Beyond T2 with three-electron density matrices: H₃SiNO, (6e, 6o)

The model geometry is Cs, with these bond lengths in Å: N–O 1.20; Si–N 1.88; Si–H1, Si–H3 1.49; Si–H2 1.49. Angles: O–N–Si 117°, H2–Si–N 113°, H1–Si–N 104°. Dihedrals: H1–Si–N–O 122°, H2–Si–N–O 0°. H is the Coulomb Hamiltonian of 6 electrons in the 6 natural orbitals of a ¹A′ CASSCF/cc-pVDZ solution, with 13 inner orbitals (10 a′, 3 a″) kept full. This finite model is defined by its integrals in double precision, and its lower bounds say nothing about the continuum.

Orbitals (Cs labels; main atomic weights):
1 (a′): σ(N–O); N 2s 58%, O 2p 38%
2 (a′): σ(N–O, Si–N); N 2p 53%, O 2p 22%
3 (a′): σ(Si–N); N 2p 77%, Si 3p 15%
4 (a′): σ*(Si–N); Si 3p 36%, N 2p 19%, Si 3s 16%, non-valence 17%
5 (a″): π*(N–O); N 2p 54%, O 2p 30%, non-valence 15%
6 (a′): σ*(N–O); N 2p 38%, O 2p 31%

The determinant Φ with occupations |222000⟩ lies at −419.8893 hartree. E is H's lowest singlet eigenvalue, in millihartree (mEh) from there, and −E will be called the correlation energy. How much of the gap that the two-electron conditions leave do the four three-electron conditions close, and which of them matter?

Energy bounds are rounded outwards (lower ones down, upper ones up). The gaps and percentages that follow come from the printed numbers.

⟨H⟩ is linear in the one- and two-electron density matrices (the moments), so its minimum under conditions that every state obeys is a lower bound, here certified in interval arithmetic. The minimizing moments are called the optimum. With annihilators a, occupations n = a†a and their total N, ⟨B†B⟩ ≥ 0 for any linear combination B of monomials aa (D), a†a† (Q) or a†a (G). For aaa (T1) or a†aa (T2), the three-electron terms cancel in ⟨B†B + BB†⟩ ≥ 0. The moments are spin-invariant, and obey the sum rules ⟨X(N − 6)⟩ = ⟨XS_z⟩ = 0 for X = 1 or a†a.

Full CI (100 ¹A′ functions) gives a state Ψ with the leading weights |222000⟩ 0.970, |220200⟩ 0.0095, |202002⟩ 0.0031, |112002⟩ 0.0022, |112020⟩ 0.0021, |202020⟩ 0.0018. Ψ proves E ≤ −55.8924 and is numerically exact, so a lower bound's gap to that is its own slack. With two-electron moments alone:
conditions | E ≥ | gap | gap over −E | seconds
DQG | −59.49 | 3.5976 | 6.4% | 0.08
DQG+T1 | −56.778 | 0.8856 | 1.6% | 0.1
DQG+T1+T2 | −55.9399 | 0.0475 | 0.085% | 0.7

T1 and T2 each ask only that a sum of two squares be positive. With three-electron moments as further unknowns, each square can be held positive alone: ⟨B†B⟩ ≥ 0 for B of type aaa (D3) and a†a†a† (Q3), which add up to T1, and a†aa (E3) and a†a†a (F3), which add up to T2. The sum rules, now also with X = a†a†aa, tie the 20 electron triples to the 15 pairs. The unknowns grow from 237 to 1,707, and the new conditions are matrices of these sizes, by spatial symmetry.
operators | a′ | a″
D3, Q3, spin 1/2 | 45 | 25
D3, Q3, spin 3/2 | 10 | 10
E3, F3, spin 1/2 | 140 | 76
E3, F3, spin 3/2 | 55 | 35

Each line below adds some of them to DQG+T1+T2. An eigenvalue is the least value of a condition's mean square over B with coefficients of norm 1, and the last column has those below −10⁻⁵ of the conditions left out, at the optimum found. That optimum is uncertified. Its three-electron moments do not enter ⟨H⟩ and need not be unique, so one violated inequality can sometimes be mended at no cost, even where the whole condition cannot.
added | E ≥ | gap over −E | share of the DQG+T1+T2 gap closed | seconds | eigenvalues
D3 and Q3 | −55.9398 | 0.085% | 0.2% | 4.7 | E3 −0.00044, F3 −0.00046
E3 | −55.9002 | 0.014% | 84% | 6.0 | Q3 −0.00008, F3 −0.00013
F3 | −55.8963 | 0.0070% | 92% | 5.9 | D3 −0.00022, E3 −0.00031
E3 and F3 | −55.8927 | 0.00054% | 99.4% | 7.4 | –
all four | −55.8927 | 0.00054% | 99.4% | 7.9 | –

With D3 and Q3, the optimum violates F3, for example on orbitals 1 [σ(N–O)], 3 [σ(Si–N)], 5 [π*(N–O)] and 6 [σ*(N–O)]. Take B₁ = a†₁↑a†₃↑a₆↓ and B₂ = a†₅↑a†₆↑a₅↓.
rounded mean of | Ψ | optimum
B₁†B₁ = (1−n₁↑)(1−n₃↑)n₆↓ = n₆↓ − n₁↑n₆↓ − n₃↑n₆↓ + n₁↑n₃↑n₆↓ | 0.000052 | 0.000055
B₂†B₂ = (1−n₅↑)n₅↓(1−n₆↑) | 0.000000 | −0.000003
B₁†B₂ = a†₆↓a₃↑a₁↑a†₅↑a†₆↑a₅↓ = a†₅↑a†₆↑a†₆↓a₅↓a₃↑a₁↑ | 0.000000 | −0.000045
The last column's −0.000003 for B₂ is already impossible, and the cross term makes it worse. For B = B₁ + B₂, ⟨B†B⟩ = 0.000055 − 0.000003 − 2×0.000045 = −0.000038, against 0.000052 in Ψ. T2 lets this pass, because the optimum's ⟨BB†⟩ is about 0.97, which makes up for it. Imposing this 2×2 block alone gains next to nothing.

The optima can be compared with Ψ. In this selection, n with no arrow counts both spins.
rounded mean of | Ψ | all four | DQG+T1+T2 | DQG
n₁ | 1.987 | 1.987 | 1.987 | 1.984
n₂ | 1.981 | 1.981 | 1.981 | 1.980
n₃ | 1.972 | 1.972 | 1.972 | 1.969
n₄ | 0.027 | 0.027 | 0.027 | 0.028
n₅ | 0.017 | 0.017 | 0.017 | 0.021
n₆ | 0.017 | 0.017 | 0.017 | 0.018
a†₄↑a†₄↓a₃↓a₃↑ | −0.098 | −0.098 | −0.098 | −0.097
a†₆↑a†₆↓a₂↓a₂↑ | −0.056 | −0.056 | −0.056 | −0.061
a†₅↑a†₅↓a₂↓a₂↑ | −0.042 | −0.042 | −0.042 | −0.054

So −55.8927 ≤ E ≤ −55.8924. The three-electron conditions close the gap to 0.0003 mEh, for 11 times the run time.